Raising a lower bound with many small moment matrices: 5 electrons in 5 orbitals of NC···H···NH₂ with H1 1.18 Å from C and 1.41 Å from N4

The reacting complex NC···H···NH₂, with H1 1.18 Å from C and 1.41 Å from N4, in a straight line. Its heavy atoms lie in the xy plane. Bond lengths in Å: C–N3 1.14. We keep 5 electrons in 5 atom-centred combinations of ROHF/cc-pVDZ orbitals of the doublet, and freeze the other 18. They are 1 = s(H1), 2 = sp(C→H1), 3 = pz(C), 4 = pz(N3), 5 = p(N4).

Let a_p and b_p remove an up and a down electron from orbital p, and E_pq = a_p†a_q + b_p†b_q. Then H = Σ h_pq E_pq + ½ Σ (pq|rs) (E_pq E_rs − δ_qr E_ps) is defined by these rounded integrals, with h_pq = h_qp and (pq|rs) = (qp|rs) = (rs|pq). Any others are set to zero. That can drop small repulsion integrals, apart from their mean field, which we add to h. With that and the rounding, this H is only a model of the active space. Energies are in millihartree.
h11 = −1677, h22 = −2191, h33 = −1901, h44 = −1547, h55 = −1428, h12 = −416, h15 = 174, h25 = −20, h34 = −173
(11|11) = 843, (11|22) = 505, (11|33) = 373, (11|44) = 221, (11|55) = 381, (22|22) = 797, (22|33) = 610, (22|44) = 328, (22|55) = 241, (33|33) = 624, (33|44) = 385, (33|55) = 197, (44|44) = 749, (44|55) = 140, (55|55) = 705
(12|12) = 14, (13|13) = 4, (15|15) = 8, (23|23) = 81, (24|24) = 3, (25|25) = 2, (34|34) = 8
(11|12) = 7, (11|15) = −9, (11|25) = −3, (11|34) = −12, (22|25) = −6, (22|34) = −22, (33|12) = −9, (33|25) = −4, (33|34) = −7, (44|12) = −3, (44|34) = −12, (55|12) = −22, (55|15) = 22, (55|25) = −10, (55|34) = −3
(12|25) = 2, (13|23) = 3, (15|25) = −3, (23|24) = −12

E₀ is the lowest energy of this finite-basis H for 5 electrons with total spin 1/2. ⟨H⟩ is linear in the moments γ_pq = ⟨E_pq⟩ and Γ(pq|rs) = ⟨E_pq E_rs⟩ − δ_qr γ_ps, the spin-free one- and two-electron reduced density matrices (RDMs). As H is real, we can take the state to be real, with γ_pq = γ_qp and Γ(pq|rs) = Γ(rs|pq) = Γ(qp|sr). Minimizing ⟨H⟩ over all values of the moments that meet a chosen set of necessary conditions is a semidefinite program, and gives a lower bound (the variational 2-RDM method, or bootstrap).

Our operators are the excitations E_pq, the triplet excitations M_pq = √6 b_p†a_q, the singlet pairs S_pq = b_q a_p + b_p a_q, the triplet pairs T_pq = √6 a_q a_p, the hole pairs S† and T†, and c_p = √2 a_p and c†. The square roots only clear fractions. Averaging a state over all directions of its spin leaves γ and Γ unchanged, so we always do so, for trial states too. Then γ and Γ determine the averages of our operators' products. Normal ordering gives
⟨E_pq†E_rs⟩ = δ_pr γ_qs + Γ(qp|rs)
⟨M_pq†M_rs⟩ = 3δ_pr γ_qs − Γ(qp|rs) − 2Γ(qs|rp)

The N-representability conditions that we impose are:
- Sum rules, two for the number of electrons and one for the total spin: Σ γ_pp = 5, Σ_r Γ(pq|rr) = 4γ_pq and Σ Γ(pq|qp) = −4.
- Box bounds: 0 ≤ γ_pp ≤ 2, 0 ≤ Γ(pp|qq) ≤ 4, and any other γ is within ±1 and Γ within ±2.
- ⟨A†A⟩ ≥ 0 for each single operator A above.
- The square O†O has ⟨O†O⟩ ≥ 0 for every real combination O of the operators in a chosen basis, so that their moment matrix ⟨A†B⟩ is positive semidefinite. It has a block for each type of operator, and the constant 1 counts as type E. Complete blocks give the P (S, T), Q (S†, T†) and G (E, M) conditions.

This H is small enough to diagonalize, so we do that first. To make a trial state, we take the main kets of the exact lowest state, and optimize and round their amplitudes. This trial state, which we don't normalize, gives an upper bound. In its kets, pq creates the singlet pair a_p†b_q† + a_q†b_p†, pp creates a_p†b_p†, and a lone p creates a_p†.
ψ = 100|22 34 5⟩ + 82|12 34 5⟩ + 82|22 44 5⟩ + 62|22 33 5⟩ + 61|12 44 5⟩ + 52|12 33 5⟩ + 49|11 34 5⟩ + 35|11 44 5⟩ + 34|11 33 5⟩ + 23|34 55 2⟩ − 21|22 34 1⟩ − 18|22 44 1⟩ + 17|11 34 2⟩ + 16|33 55 2⟩ + 16|44 55 2⟩ + 13|11 44 2⟩ − 12|22 33 1⟩ + 12|34 55 1⟩ + 10|11 33 2⟩ + 9|33 55 1⟩ − 8|15 34 2⟩ + 8|44 55 1⟩ − 6|15 44 2⟩ + 5|14 23 5⟩ − 5|15 33 2⟩ − 5|33 44 5⟩
Its energy is U ≈ −6542.698, and its correlation energy, counted from the determinant of its most occupied natural orbitals, is 40. The orbitals hold 0.71, 1.29, 0.94, 1.06 and 1.00 electrons. By the gap we mean U minus the lower bound, and by a gain or loss a rise or fall of the lower bound. We also solve with complete blocks beforehand, and use that bound and E₀ to judge our progress and decide when to stop.

We start with these operators in the basis:
Complete blocks: S, S†, T, T†
The bound is then −6603.7.

Small matrices are cheaper than large ones, so instead of enlarging that basis we now choose small sets of operators of one type, and require each set's own moment matrix to be positive semidefinite. Sets may overlap. A step can start a new set, extend one, or merge two, and its cost is the number of new entries below the diagonal. At each step we look for moves that would rule out the current minimizer, and shortlist them by cheap estimates that use ψ. We try each candidate by solving again, and keep the one that gains most for its cost. Those that we show or work through are picked afterwards: the best of each sort of move, and a random sample of the others. Choices are made before rounding, and ties or very near ties are broken arbitrarily. Gains, losses and computed bounds follow from the rounded gaps, so a very small gain or loss shows as zero. Moments, matrix entries, weights and other diagnostics are each rounded from unrounded values, so they can disagree in the last digits, or show as zero when small. Numbers are computed in floating point unless they are called proved. Proved bounds are rounded outwards, and the windows between them come from the printed numbers, as do percentages. By the minimizer we mean the optimal moments, taken near their analytic centre if they aren't unique.

Steps 1 to 6, showing only what we keep:
step | gap | choice | cost | gain
1 | 61.0 | start {E21, E22, E55} | 3 | 13.0
2 | 48.0 | add E33 to {E21, E22, E55} | 3 | 11.7
3 | 36.3 | add E15 to {E21, E22, E33, E55} | 4 | 7.9
4 | 28.43 | start {M21, M22} | 1 | 1.57
5 | 26.86 | add M25 to {M21, M22} | 2 | 1.91
6 | 24.95 | start {M21, M33, M34} | 3 | 2.31

Step 7. The gap is 22.64. We try 20 candidates, and show 7.
The minimizer has Γ(15|52) = −0.39 (−0.43 in ψ; coefficient −6 in ⟨H⟩, counting every term with this moment) and Γ(25|52) = −0.78 (−0.70 in ψ; coefficient 2 in ⟨H⟩). For A = E51, B = E52 and C = E44,
⟨A†A⟩ = γ11 + Γ(15|51) = 0.598
⟨A†B⟩ = γ12 + Γ(15|52) = 0.504, ⟨B†B⟩ = γ22 + Γ(25|52) = 0.469
⟨A†C⟩ = Γ(15|44) = −0.35, ⟨B†C⟩ = Γ(25|44) = 0.06, ⟨C†C⟩ = γ44 + Γ(44|44) = 1.45
So O = A − B + 0.3C has ⟨O†O⟩ = −0.057, against 0.074 in ψ.
candidate | a violated O | ⟨O†O⟩ | in ψ | cost | gain
merge {M21, M22, M25} and {M21, M33, M34} | M21 + 0.9 M34 − 0.6 M33 − 0.4 M22 | −0.084 | 0.10 | 4 | 1.17
add E51 to {E15, E21, E22, E33, E55} | E22 − E55 − 0.8 E21 + 0.5 E33 − 0.3 E51 + 0.2 E15 | −0.040 | 0.12 | 5 | 2.56
add M15 to {M21, M22, M25} | M21 − 0.5 M22 + 0.4 M25 + 0.2 M15 | −0.015 | 0.021 | 3 | 0.61
add M33 to {M21, M22, M25} | M21 − 0.5 M22 + 0.2 M25 + 0.08 M33 | −0.011 | 0.018 | 3 | 0.65
add M44 to {M21, M22, M25} | M21 − 0.5 M22 + 0.2 M25 − 0.09 M44 | −0.012 | 0.020 | 3 | 0.48
start {E31, E41} | E41 + 0.6 E31 | −0.022 | 0.057 | 1 | 0.05
start {E44, E51, E52} | E51 − E52 + 0.3 E44 | −0.057 | 0.074 | 3 | 0.54
We add E51 to {E15, E21, E22, E33, E55}.

The dual solution is a certificate: it writes ⟨H⟩ as the bound plus nonnegative terms, such as weighted squares. A term's slack is its value in ψ, so the slacks add up to the gap and show where the bound, or ψ, falls short. In a tight certificate, an operator's square can therefore have a large weight only if the operator nearly annihilates ψ. A certificate's split into squares isn't unique, so squares that we quote in different places can come from different splits.

Step 8. The gap is 20.08. We try 19 candidates, and show 8.
Slack in each block or other part of the certificate, leaving out any that rounds to zero: single operators 0.1, E 5.6, M 1.7, S 4.5, S† 2.8, T 2.8, T† 2.6.
Terms with most slack, taking at most one from each block: the square of E22 − 0.89 E21 − 0.72 E55 + 0.28 E33 + … with weight 121 has 6; the square of T15 − 0.66 T25 + 0.13 T12 + … with weight 67 has 2.3.
The off-diagonal moments that lower the minimizer's energy most, relative to ψ, are γ15 = −0.27 (−0.23 in ψ; coefficient 348 in ⟨H⟩), Γ(23|32) = −0.70 (−0.62 in ψ; coefficient 81 in ⟨H⟩) and Γ(23|23) = −0.029 (−0.010 in ψ; coefficient 81 in ⟨H⟩).
The minimizer has Γ(11|22) = 0.59 (0.55 in ψ) and Γ(11|25) = 0.04 (0.08 in ψ; coefficient −6 in ⟨H⟩). For A = M21, B = M11 and C = M51,
⟨A†A⟩ = 3γ11 − 2Γ(11|22) − Γ(12|21) = 0.525
⟨A†B⟩ = −3Γ(11|12) = −0.894, ⟨B†B⟩ = 3γ11 − 3Γ(11|11) = 1.709
⟨A†C⟩ = −2Γ(11|25) − Γ(12|51) = 0.160, ⟨B†C⟩ = −3Γ(11|15) = 0.235, ⟨C†C⟩ = 3γ11 − 2Γ(11|55) − Γ(15|51) = 1.00
So O = A + 0.6B − 0.3C has ⟨O†O⟩ = −0.023, against 0.027 in ψ.
candidate | a violated O | ⟨O†O⟩ | in ψ | cost | gain
merge {M21, M22, M25} and {M21, M33, M34} | M21 + 0.8 M34 − 0.5 M33 − 0.4 M22 | −0.066 | 0.11 | 4 | 1.37
add E12 to {E15, E21, E22, E33, E51, E55} | E55 − 0.4 E22 − 0.3 E12 + 0.3 E51 − 0.2 E15 − 0.2 E33 | −0.015 | 0.016 | 6 | 4.03
add M15 to {M21, M22, M25} | M21 − 0.5 M22 + 0.4 M25 + 0.2 M15 | −0.012 | 0.021 | 3 | 0.52
add M44 to {M21, M22, M25} | M21 − 0.5 M22 + 0.17 M25 − 0.1 M44 | −0.015 | 0.024 | 3 | 0.64
add M55 to {M21, M22, M25} | M21 − 0.54 M22 + 0.2 M25 + 0.08 M55 | −0.013 | 0.017 | 3 | 0.82
add M11 to {M21, M33, M34} | M21 + M34 − 0.7 M33 + 0.4 M11 | −0.055 | 0.080 | 3 | 0.29
add M22 to {M21, M33, M34} | M21 + 0.8 M34 − 0.5 M33 − 0.4 M22 | −0.066 | 0.11 | 3 | 0.59
start {M11, M21, M51} | M21 + 0.6 M11 − 0.3 M51 | −0.023 | 0.027 | 3 | 0.76
We add E12 to {E15, E21, E22, E33, E51, E55}.

Step 9. The gap is 16.05. We try 18 candidates, and show 5.
The minimizer has γ22 = 1.272 (1.288 in ψ) and Γ(11|22) = 0.581 (0.554 in ψ). For A = M22, B = M12 and C = M52,
⟨A†A⟩ = 3γ22 − 3Γ(22|22) = 1.671
⟨A†B⟩ = −3Γ(12|22) = −1.824, ⟨B†B⟩ = 3γ22 − 2Γ(11|22) − Γ(12|21) = 2.165
⟨A†C⟩ = −3Γ(22|25) = 0.127, ⟨B†C⟩ = −Γ(12|25) − 2Γ(15|22) = 0.520, ⟨C†C⟩ = 3γ22 − 2Γ(22|55) − Γ(25|52) = 2.10
So O = A + 0.9B − 0.3C has ⟨O†O⟩ = −0.027, against 0.021 in ψ.
candidate | a violated O | ⟨O†O⟩ | in ψ | cost | gain
merge {M21, M22, M25} and {M21, M33, M34} | M21 + 0.8 M34 − 0.5 M33 − 0.4 M22 | −0.078 | 0.11 | 4 | 1.55
add E44 to {E12, E15, E21, E22, E33, E51, E55} | E44 + 0.9 E33 − 0.7 E22 − 0.7 E55 − 0.4 E12 | −0.043 | 0.032 | 7 | 1.62
add M15 to {M21, M22, M25} | M21 − 0.5 M22 + 0.4 M25 + 0.2 M15 | −0.010 | 0.021 | 3 | 0.67
add M34 to {M21, M22, M25} | M21 − 0.5 M22 + 0.2 M25 + 0.2 M34 | −0.043 | 0.044 | 3 | 1.54
start {M12, M22, M52} | M22 + 0.9 M12 − 0.3 M52 | −0.027 | 0.021 | 3 | 0.74
We add M34 to {M21, M22, M25}.

Step 10. The gap is 14.51. We try 18 candidates, and show 7.
Off the diagonal, the energy is lowered most by γ15 = −0.259 (−0.232 in ψ; coefficient 348 in ⟨H⟩), Γ(23|23) = −0.033 (−0.010 in ψ; coefficient 81 in ⟨H⟩), Γ(15|55) = −0.121 (−0.099 in ψ; coefficient 44 in ⟨H⟩) and Γ(23|24) = 0.040 (0.012 in ψ; coefficient −24 in ⟨H⟩).
candidate | a violated O | ⟨O†O⟩ | in ψ | cost | gain
merge {M21, M33, M34} and {M21, M22, M25, M34} | M21 − M34 + 0.8 M33 − 0.6 M22 + 0.2 M25 | −0.020 | 0.015 | 2 | 0.01
add M52 to {M21, M33, M34} | M34 − 0.76 M33 + 0.1 M21 + 0.05 M52 | −0.0038 | 0.013 | 3 | 0.03
add M55 to {M21, M33, M34} | M34 − 0.76 M33 + 0.15 M21 + 0.04 M55 | −0.0036 | 0.015 | 3 | 0.02
add M15 to {M21, M22, M25, M34} | M21 − 0.5 M22 + 0.47 M25 + 0.25 M15 | −0.011 | 0.024 | 4 | 0.53
add M52 to {M21, M22, M25, M34} | M21 − 0.53 M22 + 0.19 M25 + 0.06 M34 + 0.02 M52 | −0.00045 | 0.0072 | 4 | 0.03
add M55 to {M21, M22, M25, M34} | M21 − 0.54 M22 + 0.2 M25 + 0.07 M55 | −0.010 | 0.014 | 4 | 1.14
start {M12, M22, M52} | M22 + 0.9 M12 − 0.3 M52 | −0.024 | 0.021 | 3 | 0.36
We add M55 to {M21, M22, M25, M34}.

Step 11. The gap is 13.37. We try 18 candidates, and show 6.
Terms with most slack: the square of E55 − 0.87 E22 + 0.63 E21 − 0.3 E33 + … with weight 123 has 2.7; the square of S23 − 0.49 S24 − 0.47 S13 + 0.12 S14 + … with weight 41 has 1.5.
The minimizer has γ22 = 1.280 (1.288 in ψ) and Γ(11|22) = 0.575 (0.554 in ψ). For A = M22, B = M12 and C = M52,
⟨A†A⟩ = 3γ22 − 3Γ(22|22) = 1.648
⟨A†B⟩ = −3Γ(12|22) = −1.835, ⟨B†B⟩ = 3γ22 − 2Γ(11|22) − Γ(12|21) = 2.201
⟨A†C⟩ = −3Γ(22|25) = 0.106, ⟨B†C⟩ = −Γ(12|25) − 2Γ(15|22) = 0.503, ⟨C†C⟩ = 3γ22 − 2Γ(22|55) − Γ(25|52) = 2.09
So O = A + 0.9B − 0.3C has ⟨O†O⟩ = −0.019, against 0.021 in ψ.
candidate | a violated O | ⟨O†O⟩ | in ψ | cost | gain
merge {M21, M33, M34} and {M21, M22, M25, M34, M55} | M34 − 0.8 M33 + 0.07 M22 − 0.04 M25 + 0.04 M55 | −0.0052 | 0.014 | 3 | 0.05
add the constant to {E12, E15, E21, E22, E33, E51, E55} | E21 − E22 − 0.4 E33 − 0.2 E15 + 0.7 | −0.025 | 0.056 | 7 | 0.70
add E11 to {E12, E15, E21, E22, E33, E51, E55} | E11 + 0.9 E21 − 0.6 E22 − 0.5 E33 − 0.4 E12 | −0.075 | 0.082 | 7 | 1.29
add E25 to {E12, E15, E21, E22, E33, E51, E55} | E25 + 0.6 E15 + 0.14 E21 + 0.06 E12 | −0.0074 | 0.010 | 7 | 0.01
add E34 to {E12, E15, E21, E22, E33, E51, E55} | E55 − 0.55 E21 − 0.5 E33 + 0.35 E51 + 0.34 E34 − 0.3 E12 | −0.0032 | 0.041 | 7 | 0.10
start {M12, M22, M52} | M22 + 0.9 M12 − 0.3 M52 | −0.019 | 0.021 | 3 | 0.14
We add E11 to {E12, E15, E21, E22, E33, E51, E55}.

Step 12. The gap is 12.08. We try 18 candidates, and show 7.
Slack by part: single operators 0.2, E 2.5, M 1.2, S 3.2, S† 2.6, T 1.7, T† 0.7.
The minimizer has Γ(23|45) = −0.06 (0.02 in ψ; coefficient 0 in ⟨H⟩) and Γ(34|44) = 0.509 (0.515 in ψ; coefficient −24 in ⟨H⟩). For A = M43, B = M44 and C = M52,
⟨A†A⟩ = 3γ33 − 2Γ(33|44) − Γ(34|43) = 0.8218
⟨A†B⟩ = 3γ34 − 3Γ(34|44) = 1.2704, ⟨B†B⟩ = 3γ44 − 3Γ(44|44) = 2.001
⟨A†C⟩ = −2Γ(23|45) − Γ(25|43) = 0.138, ⟨B†C⟩ = −2Γ(24|45) − Γ(25|44) = −0.103, ⟨C†C⟩ = 3γ22 − 2Γ(22|55) − Γ(25|52) = 2.09
So O = A − 0.64B − 0.1C has ⟨O†O⟩ = −0.0046, against 0.026 in ψ.
candidate | a violated O | ⟨O†O⟩ | in ψ | cost | gain
merge {M21, M33, M34} and {M21, M22, M25, M34, M55} | M34 − 0.74 M33 + 0.7 M21 − 0.3 M22 + 0.1 M55 + 0.06 M25 | −0.014 | 0.037 | 3 | 0.06
add the constant to {E11, E12, E15, E21, E22, E33, E51, E55} | E55 + 0.25 E51 − 0.2 E15 − 0.12 E33 − 0.04 E12 − 0.83 | −0.0028 | 0.0047 | 8 | 0.81
add E43 to {E11, E12, E15, E21, E22, E33, E51, E55} | (no short one found with round coefficients and a sizeable violation) | – | – | 8 | 0.10
add M12 to {M21, M33, M34} | M34 − 0.76 M33 + 0.4 M21 + 0.13 M12 | −0.0067 | 0.017 | 3 | 0.04
start {E23, E53, E54} | E53 − 0.8 E54 − 0.1 E23 | −0.036 | 0.058 | 3 | 0.08
start {M12, M22, M52} | M22 + 0.9 M12 − 0.3 M52 | −0.030 | 0.021 | 3 | 0.21
start {M43, M44, M52} | M43 − 0.64 M44 − 0.1 M52 | −0.0046 | 0.026 | 3 | 0.01
We add the constant to {E11, E12, E15, E21, E22, E33, E51, E55}.

Step 13. The gap is 11.27. We try 18 candidates, and show 7.
The minimizer has Γ(34|43) = 0.666 (0.659 in ψ; coefficient 8 in ⟨H⟩) and Γ(34|44) = 0.507 (0.515 in ψ; coefficient −24 in ⟨H⟩). For A = M33, B = M34 and C = M44,
⟨A†A⟩ = 3γ33 − 3Γ(33|33) = 1.9980
⟨A†B⟩ = 3γ34 − 3Γ(33|34) = 1.5323, ⟨B†B⟩ = 3γ44 − 2Γ(33|44) − Γ(34|43) = 1.1818
⟨A†C⟩ = −Γ(33|44) − 2Γ(34|43) = −1.9978, ⟨B†C⟩ = −3Γ(34|44) = −1.5220, ⟨C†C⟩ = 3γ44 − 3Γ(44|44) = 2.0073
So O = A − 0.62B + 0.52C has ⟨O†O⟩ = −0.0013, against 0.0060 in ψ.
candidate | a violated O | ⟨O†O⟩ | in ψ | cost | gain
merge {M21, M33, M34} and {M21, M22, M25, M34, M55} | M34 − 0.8 M33 + 0.07 M22 + 0.04 M55 − 0.03 M25 | −0.0067 | 0.014 | 3 | 0.15
add E34 to {1, E11, E12, E15, E21, E22, E33, E51, E55} | E55 − 0.8 E33 + 0.5 E34 − 0.46 E21 − 0.3 E12 + 0.3 E51 | −0.017 | 0.060 | 9 | 0.42
add M44 to {M21, M33, M34} | M33 − 0.8 M34 + 0.4 M44 − 0.1 M21 | −0.0034 | 0.0091 | 3 | 0.12
add M51 to {M21, M33, M34} | M34 − 0.77 M33 + 0.1 M21 + 0.1 M51 | −0.0041 | 0.018 | 3 | 0.07
add M52 to {M21, M33, M34} | M34 − 0.77 M33 + 0.1 M21 + 0.04 M52 | −0.0033 | 0.010 | 3 | 0.07
add M44 to {M21, M22, M25, M34, M55} | M21 − 0.6 M22 − 0.5 M34 − 0.4 M44 + 0.2 M25 + 0.06 M55 | −0.0075 | 0.011 | 5 | 0.01
start {E53, E54} | E53 − 0.8 E54 | −0.033 | 0.056 | 1 | 0.08
We start {E53, E54}.

Step 14. The gap is 11.19. We try 18 candidates, and show 5.
The minimizer has Γ(34|43) = 0.667 (0.659 in ψ; coefficient 8 in ⟨H⟩) and Γ(34|44) = 0.507 (0.515 in ψ; coefficient −24 in ⟨H⟩). For A = M33, B = M34 and C = M44,
⟨A†A⟩ = 3γ33 − 3Γ(33|33) = 2.0004
⟨A†B⟩ = 3γ34 − 3Γ(33|34) = 1.5319, ⟨B†B⟩ = 3γ44 − 2Γ(33|44) − Γ(34|43) = 1.1795
⟨A†C⟩ = −Γ(33|44) − 2Γ(34|43) = −2.0001, ⟨B†C⟩ = −3Γ(34|44) = −1.5213, ⟨C†C⟩ = 3γ44 − 3Γ(44|44) = 2.0093
So O = A − 0.63B + 0.52C has ⟨O†O⟩ = −0.0017, against 0.0063 in ψ.
candidate | a violated O | ⟨O†O⟩ | in ψ | cost | gain
merge {M21, M33, M34} and {M21, M22, M25, M34, M55} | M34 − 0.9 M21 − 0.8 M33 + 0.6 M22 − 0.2 M25 − 0.04 M55 | −0.037 | 0.021 | 3 | 0.11
add E25 to {1, E11, E12, E15, E21, E22, E33, E51, E55} | E25 + 0.55 E15 + 0.2 E33 | −0.011 | 0.030 | 9 | 0.24
add M22 to {M21, M33, M34} | M34 − 0.77 M33 + 0.1 M22 | −0.0058 | 0.014 | 3 | 0.08
add M44 to {M21, M33, M34} | M33 − 0.8 M34 + 0.4 M44 − 0.1 M21 | −0.0038 | 0.0091 | 3 | 0.13
start {M12, M22, M52} | M22 + 0.9 M12 − 0.3 M52 | −0.0087 | 0.021 | 3 | 0.06
We add M44 to {M21, M33, M34}.

Step 15. The gap is 11.06. We try 18 candidates, and show 9.
The minimizer has γ22 = 1.278 (1.288 in ψ) and Γ(15|22) = −0.315 (−0.287 in ψ; coefficient 0 in ⟨H⟩). For A = M22, B = M12 and C = M52,
⟨A†A⟩ = 3γ22 − 3Γ(22|22) = 1.621
⟨A†B⟩ = −3Γ(12|22) = −1.8211, ⟨B†B⟩ = 3γ22 − 2Γ(11|22) − Γ(12|21) = 2.233
⟨A†C⟩ = −3Γ(22|25) = 0.114, ⟨B†C⟩ = −Γ(12|25) − 2Γ(15|22) = 0.516, ⟨C†C⟩ = 3γ22 − 2Γ(22|55) − Γ(25|52) = 2.08
So O = A + 0.9B − 0.27C has ⟨O†O⟩ = −0.0090, against 0.016 in ψ.
candidate | a violated O | ⟨O†O⟩ | in ψ | cost | gain
merge {M21, M22, M25, M34, M55} and {M21, M33, M34, M44} | M33 − M34 + 0.8 M21 − 0.5 M22 + 0.2 M25 + 0.2 M44 | −0.032 | 0.017 | 6 | 0.13
add E25 to {1, E11, E12, E15, E21, E22, E33, E51, E55} | E25 + 0.6 E15 + 0.2 E33 | −0.0081 | 0.024 | 9 | 0.23
add E34 to {1, E11, E12, E15, E21, E22, E33, E51, E55} | E55 − 0.7 E33 − 0.5 E21 + 0.44 E34 − 0.3 E12 + 0.26 E51 | −0.0088 | 0.054 | 9 | 0.34
add E43 to {1, E11, E12, E15, E21, E22, E33, E51, E55} | E11 − 0.8 E33 + 0.64 E21 − 0.5 E43 − 0.3 E51 − 0.2 E12 | −0.012 | 0.039 | 9 | 0.16
add M12 to {M21, M22, M25, M34, M55} | M21 − 0.62 M22 + 0.18 M25 + 0.07 M55 − 0.06 M12 + 0.06 M34 | −0.00065 | 0.012 | 5 | 0.04
add M11 to {M21, M33, M34, M44} | M33 + M44 + 0.6 M21 + 0.34 M11 | −0.0080 | 0.018 | 4 | 0.08
add M51 to {M21, M33, M34, M44} | M34 − 0.76 M33 + 0.1 M21 + 0.1 M51 | −0.0062 | 0.019 | 4 | 0.11
start {E15, E25, E33} | E25 + 0.6 E15 + 0.2 E33 | −0.0081 | 0.024 | 3 | 0.02
start {M12, M22, M52} | M22 + 0.9 M12 − 0.27 M52 | −0.0090 | 0.016 | 3 | 0.05
We add E34 to {1, E11, E12, E15, E21, E22, E33, E51, E55}.

Step 16. The gap is 10.72. We try 18 candidates, and show 7.
Off the diagonal, the energy is lowered most by γ15 = −0.260 (−0.232 in ψ; coefficient 348 in ⟨H⟩), Γ(23|32) = −0.651 (−0.623 in ψ; coefficient 81 in ⟨H⟩) and Γ(23|23) = −0.032 (−0.010 in ψ; coefficient 81 in ⟨H⟩).
The minimizer has Γ(33|34) = 0.420 (0.425 in ψ; coefficient −14 in ⟨H⟩) and Γ(23|42) = −0.57 (−0.61 in ψ; coefficient −24 in ⟨H⟩). For A = M34, B = M33 and C = M22,
⟨A†A⟩ = 3γ44 − 2Γ(33|44) − Γ(34|43) = 1.1768
⟨A†B⟩ = 3γ34 − 3Γ(33|34) = 1.5291, ⟨B†B⟩ = 3γ33 − 3Γ(33|33) = 2.005
⟨A†C⟩ = −Γ(22|34) − 2Γ(23|42) = −0.039, ⟨B†C⟩ = −Γ(22|33) − 2Γ(23|32) = 0.156, ⟨C†C⟩ = 3γ22 − 3Γ(22|22) = 1.62
So O = A − 0.77B + 0.1C has ⟨O†O⟩ = −0.0049, against 0.014 in ψ.
candidate | a violated O | ⟨O†O⟩ | in ψ | cost | gain
merge {M21, M22, M25, M34, M55} and {M21, M33, M34, M44} | M33 + 0.9 M21 − 0.9 M34 − 0.6 M22 + 0.2 M25 + 0.2 M44 | −0.035 | 0.032 | 6 | 0.28
add E25 to {1, E11, E12, E15, E21, E22, E33, E34, E51, E55} | E25 + 0.54 E15 + 0.14 E33 + 0.06 E21 | −0.0060 | 0.023 | 10 | 0.19
add E43 to {1, E11, E12, E15, E21, E22, E33, E34, E51, E55} | E33 − 0.8 E55 − 0.5 E11 − 0.3 E34 + 0.3 E43 + 0.26 E12 | −0.015 | 0.024 | 10 | 1.10
add M22 to {M21, M33, M34, M44} | M34 − 0.8 M33 − 0.3 M21 + 0.25 M22 | −0.010 | 0.017 | 4 | 0.22
add M55 to {M21, M33, M34, M44} | M33 − 0.8 M34 + 0.4 M44 − 0.1 M21 − 0.04 M55 | −0.0038 | 0.013 | 4 | 0.09
start {E13, E23, E24} | E23 − 0.7 E24 + 0.2 E13 | −0.014 | 0.022 | 3 | 0.14
start {M12, M22, M52} | M22 + 0.9 M12 − 0.27 M52 | −0.0054 | 0.016 | 3 | 0.03
We add E43 to {1, E11, E12, E15, E21, E22, E33, E34, E51, E55}.

Step 17. The gap is 9.62. We try 18 candidates, and show 8.
Terms with most slack: the square of S23 − 0.54 S13 − 0.44 S24 − 0.11 S45 + … with weight 48 has 1.3; the square of M21 − 0.56 M22 + 0.19 M25 + 0.07 M55 + … with weight 110 has 1.1; the square of S23† + 0.5 S13† + 0.14 S24† + 0.13 S45† + … with weight 41 has 1.0.
The minimizer has γ22 = 1.280 (1.288 in ψ) and Γ(15|22) = −0.318 (−0.287 in ψ; coefficient 0 in ⟨H⟩). For A = M22, B = M12 and C = M52,
⟨A†A⟩ = 3γ22 − 3Γ(22|22) = 1.625
⟨A†B⟩ = −3Γ(12|22) = −1.8232, ⟨B†B⟩ = 3γ22 − 2Γ(11|22) − Γ(12|21) = 2.241
⟨A†C⟩ = −3Γ(22|25) = 0.127, ⟨B†C⟩ = −Γ(12|25) − 2Γ(15|22) = 0.517, ⟨C†C⟩ = 3γ22 − 2Γ(22|55) − Γ(25|52) = 2.09
So O = A + 0.9B − 0.3C has ⟨O†O⟩ = −0.0088, against 0.021 in ψ.
candidate | a violated O | ⟨O†O⟩ | in ψ | cost | gain
merge {M21, M22, M25, M34, M55} and {M21, M33, M34, M44} | M33 − 0.9 M34 + 0.8 M21 − 0.5 M22 + 0.24 M44 + 0.2 M25 | −0.027 | 0.018 | 6 | 0.30
add M15 to {M21, M22, M25, M34, M55} | M21 − 0.66 M15 − 0.6 M25 − 0.55 M22 + 0.24 M55 + 0.15 M34 | −0.0062 | 0.056 | 5 | 0.04
add M33 to {M21, M22, M25, M34, M55} | M34 − 0.8 M33 − 0.7 M21 + 0.5 M22 − 0.2 M25 | −0.023 | 0.024 | 5 | 0.18
add M22 to {M21, M33, M34, M44} | M34 − 0.8 M33 − 0.2 M21 + 0.2 M22 | −0.0050 | 0.015 | 4 | 0.20
add M43 to {M21, M33, M34, M44} | M33 − M43 − 0.94 M34 + 0.9 M44 | −0.014 | 0.017 | 4 | 0.15
add M55 to {M21, M33, M34, M44} | M33 − 0.83 M34 + 0.37 M44 − 0.1 M21 − 0.04 M55 | −0.0045 | 0.013 | 4 | 0.11
start {E13, E23, E24} | E23 − 0.4 E24 + 0.3 E13 | −0.012 | 0.019 | 3 | 0.29
start {M12, M22, M52} | M22 + 0.9 M12 − 0.3 M52 | −0.0088 | 0.021 | 3 | 0.25
We start {E13, E23, E24}.

Steps 18 to 30, showing only what we keep:
step | gap | choice | cost | gain
18 | 9.33 | add E41 to {E13, E23, E24} | 3 | 0.40
19 | 8.93 | add M43 to {M21, M33, M34, M44} | 4 | 0.27
20 | 8.66 | add M11 to {M21, M22, M25, M34, M55} | 5 | 0.16
21 | 8.50 | add M12 to {M11, M21, M22, M25, M34, M55} | 6 | 0.63
22 | 7.87 | add M33 to {M11, M12, M21, M22, M25, M34, M55} | 7 | 0.31
23 | 7.56 | add M15 to {M11, M12, M21, M22, M25, M33, M34, M55} | 8 | 0.50
24 | 7.06 | merge {M21, M33, M34, M43, M44} and {M11, M12, M15, M21, M22, M25, M33, M34, M55} | 12 | 0.33
25 | 6.73 | add E31 to {E13, E23, E24, E41} | 4 | 0.10
26 | 6.63 | add M52 to {M11, M12, M15, M21, M22, M25, M33, M34, M43, M44, M55} | 11 | 0.21
27 | 6.42 | start {E32, E41, E45} | 3 | 0.18
28 | 6.24 | add E31 to {E32, E41, E45} | 3 | 0.29
29 | 5.95 | merge {E13, E23, E24, E31, E41} and {E31, E32, E41, E45} | 6 | 0.27
30 | 5.68 | add M51 to {M11, M12, M15, M21, M22, M25, M33, M34, M43, M44, M52, M55} | 12 | 0.25

We stop here to keep the program small. We end with 4 sets and 155 entries, for which the bound is −6548.13 and the gap is 5.43:
set | loss if removed
E53, E54 | 0.00
1, E11, E12, E15, E21, E22, E33, E34, E43, E51, E55 | 55.2
E13, E23, E24, E31, E32, E41, E45 | 0.90
M11, M12, M15, M21, M22, M25, M33, M34, M43, M44, M51, M52, M55 | 7.40
Merging all the sets of each type would take 268 entries and leave a gap of 5.26.

Completing every block, which gives all of P, Q and G, would leave a gap of 4.34. Adding the T1 and T2 conditions as well, ⟨O†O + OO†⟩ ≥ 0 for every cubic O, would leave 0.565.

The sum-of-squares certificate for the conditions that we chose, rounded to rational numbers and verified in exact arithmetic, proves E₀ ≥ −6548.13. These are some of its main squares:
weight | operator | slack
473 | E11 + 0.76 E55 + 0.75 E22 − 2.91 + … | 0.4
123 | E33 + 0.95 E22 − 0.46 E21 − 2.03 + … | 0.3
79 | M21 + 0.77 M11 − 0.33 M12 − 0.21 M22 + … | 0.5
76 | S12† + 0.65 S22† + 0.54 S11† + 0.17 S33† + … | 0.3
60 | S34 − 0.87 S33 − 0.57 S44 − 0.22 S22 + … | 0.3
38 | M12 + 0.74 M22 − 0.44 M11 + 0.39 M43 + … | 0.3
The sum E11 + E22 counts the electrons in s(H1) and sp(C→H1) together, and that number fluctuates much less than its parts: its variance is 0.051 in ψ, against 0.39 for E11 alone.
The operator E22 − 1.4 E21 takes an electron from the antibonding combination of sp(C→H1) and s(H1), φ2 − 1.4φ1 (where φ_p is orbital p), which holds only 0.04 electrons. So its square averages to only 0.085 in ψ, against 2.0 for E22 alone.
The operator M21 + 0.7 M11 puts an electron into the bonding combination of sp(C→H1) and s(H1), φ2 + 0.7φ1, which already holds 1.96 electrons. So its square averages to only 0.059 in ψ, against 0.56 for M21 alone.

With the trial state, we have proved −6548.13 ≤ E₀ ≤ −6542.69, a window of 5.44, or 14% of ψ's correlation energy. Our earlier diagonalization gave E₀ ≈ −6543.06, so the lower bound is off by 5.07 and the upper by 0.37.